Lowest level of a polyomino of 18 squares with free, attractive and hard walls

· A · · · · ·
· B C D · · ·
· E F G H · ·
I J K L M N O
· P Q · · · ·
· R · · · · ·

In the union of these 18 unit squares, a particle has the energy ∫|∇ψ|² + ∮αψ², so that ∂ψ/∂n + αψ = 0 on the boundary. Here α = ∞ (hard, ψ = 0) along the bottom of Q; α = −0.5 along the right of A, the right of Q and the top of CD; and α = 0 (free, or Neumann) on every other wall. Bound the lowest eigenvalue λ, in the continuum, and decide its sign. Then bound the probabilities of some well-occupied squares.

Bounds, including those on probabilities, are rounded outwards (lower ones down, upper ones up). Gaps and the probabilities' ranges come from the printed numbers.

Along a straight run of squares, the energy per unit probability is at least the lowest level of an interval with the same length and end coefficients.

direction | runs | length | α at the ends | level ≥
along x | A | 1 | −0.5, 0 | −0.5956
along x | BCD | 3 | 0, 0 | 0
along x | EFGH | 4 | 0, 0 | 0
along x | IJKLMNO | 7 | 0, 0 | 0
along x | PQ | 2 | −0.5, 0 | −0.3599
along x | R | 1 | 0, 0 | 0
along y | ABEJPR | 6 | 0, 0 | 0
along y | CFKQ | 4 | −0.5, ∞ | −0.2293
along y | DGL | 3 | −0.5, 0 | −0.2923
along y | HM | 2 | 0, 0 | 0
along y | I, N, O | 1 | 0, 0 | 0

No square's two runs are cheaper than A's, so slicing gives λ ≥ −0.5956.

From above, try a piecewise bilinear ψ with these corner values:

 · 15 20  ·  ·  ·  ·  ·
 · 13 15 15 15  ·  ·  ·
 ·  9  9  9  8  5  ·  ·
 3  5  6  6  5  5  3  3
 4  3  3  4  5  4  3  3
 ·  1  0  0  ·  ·  ·  ·
 ·  0  1  ·  ·  ·  ·  ·

Summed over A to R, ∫|∇ψ|² = (156 + 160 + 216 + 256 + 76 + 54 + 60 + 36 + 12 + 40 + 40 + 10 + 4 + 16 + 0 + 40 + 76 + 4)/6 = 628/3 and ∫ψ² = (9006 + 4840 + 5292 + 5098 + 1930 + 2052 + 1794 + 1206 + 510 + 670 + 832 + 904 + 814 + 514 + 324 + 130 + 148 + 10)/36 = 18037/18. The integral of ψ² is 2291/3 where α = −0.5. So λ ≤ −3105/18037 ≤ −0.1721.

Hersch's method gives each shared edge its own number p, and adds p∫ψ² over that edge to the energy on one side and −p∫ψ² on the other, which changes nothing in total. Each square then separates into intervals with these Robin coefficients at their ends (α at walls), and λ is at least the lowest square's level. The table gives each interval's two coefficients and its ground state, with rounded constants and coordinates measured within the square, and adds up the exact levels, each rounded down.

square | x ends: ground state | y ends: ground state | level ≥
A | (0, −0.5): cosh(0.772x) | (0.453, 0): cos(0.626(1−y)) | −0.5956 + 0.3921 = −0.2035
B | (0, −0.023): cosh(0.152x) | (0.494, −0.453): sinh(0.425y + 1.3) | −0.0232 − 0.1804 = −0.2036
C | (0.023, 0.023): cos(0.214x − 0.11) | (0.501, −0.5): sinh(0.499y + 3.2) | 0.0458 − 0.2495 = −0.2037
D | (−0.023, 0): cosh(0.152(1−x)) | (0.626, −0.5): sinh(0.424y + 0.82) | −0.0232 − 0.1796 = −0.2028
E | (0, −0.017): cosh(0.131x) | (0.597, −0.494): sinh(0.431y + 0.91) | −0.0171 − 0.1857 = −0.2028
F | (0.017, 0.035): cos(0.227x − 0.075) | (0.494, −0.501): cosh(0.505y + 2.3) | 0.0516 − 0.2551 = −0.2035
G | (−0.035, 0.423): cos(0.574x + 0.061) | (0.367, −0.626): cosh(0.730y + 0.55) | 0.3295 − 0.5333 = −0.2038
H | (−0.423, 0): cosh(0.700(1−x)) | (0.318, 0): cos(0.536(1−y)) | −0.4900 + 0.2869 = −0.2031
I | (0, −0.19): cosh(0.450x) | (0, 0): 1 | −0.2027
J | (0.19, −0.022): cos(0.394x − 0.45) | (0.593, −0.597): cosh(0.599y + 2.7) | 0.1550 − 0.3585 = −0.2035
K | (0.022, −0.095): cosh(0.277x + 0.079) | (0.708, −0.494): sinh(0.356y + 0.55) | −0.0770 − 0.1268 = −0.2038
L | (0.095, 0.122): cos(0.461x − 0.20) | (0, −0.367): cosh(0.645y) | 0.2129 − 0.4167 = −0.2038
M | (−0.122, 0.323): cos(0.389x + 0.30) | (0, −0.318): cosh(0.596y) | 0.1513 − 0.3548 = −0.2035
N | (−0.323, 0.19): cosh(0.451(1−x) + 0.45) | (0, 0): 1 | −0.2033
O | (−0.19, 0): cosh(0.450(1−x)) | (0, 0): 1 | −0.2027
P | (0, 0.449): cos(0.624x) | (0.19, −0.593): cosh(0.770y + 0.25) | 0.3891 − 0.5923 = −0.2032
Q | (−0.449, −0.5): cosh(1.01x − 0.48) | (∞, −0.708): sin(0.909y) | −1.0300 + 0.8265 = −0.2035
R | (0, 0): 1 | (0, −0.19): cosh(0.450y) | −0.2027

Hence λ ≥ −0.2038, set by G, K and L. Subdividing tightens this. Each row below uses the optimal p on its grid for the lower bound, and Rayleigh–Ritz with piecewise biquadratic functions for the upper one. The best trial state's kinetic energy is 0.233. Graded parts grow as 1:3:5:… from both ends.

parts per side | numbers p | functions | lower | upper | gap/kinetic energy | time
1 | 23 | 96 | −0.2033 | −0.1934 | 4.2% | 6 ms
2 equal | 118 | 336 | −0.1993 | −0.1945 | 2.1% | 10 ms
4 graded | 524 | 1248 | −0.1970 | −0.1952 | 0.77% | 40 ms
8 graded | 2200 | 4800 | −0.19605 | −0.19549 | 0.24% | 0.1 s
16 graded | 9008 | 18816 | −0.19575 | −0.19555 | 0.086% | 0.9 s

The attraction pulls λ below zero, which the bilinear trial state is the first to prove.

Add a potential ±v where the ground state has probability P. As a trial state it gives λ(±v) ≤ λ ± vP, so with λ ≤ −0.19555, Hersch's lower bounds on λ(+v) and λ(−v) confine P.

place | v | λ(+v) ≥ | λ(−v) ≥ | proved range of P | best trial state
A | 0.02 | −0.19033 | −0.20157 | 26.1% to 30.1% | 28.1%
C | 0.1 | −0.18134 | −0.21101 | 14.2% to 15.5% | 14.8%
D | 0.05 | −0.18895 | −0.20314 | 13.2% to 15.2% | 14.2%
B | 0.1 | −0.18250 | −0.20989 | 13.0% to 14.4% | 13.7%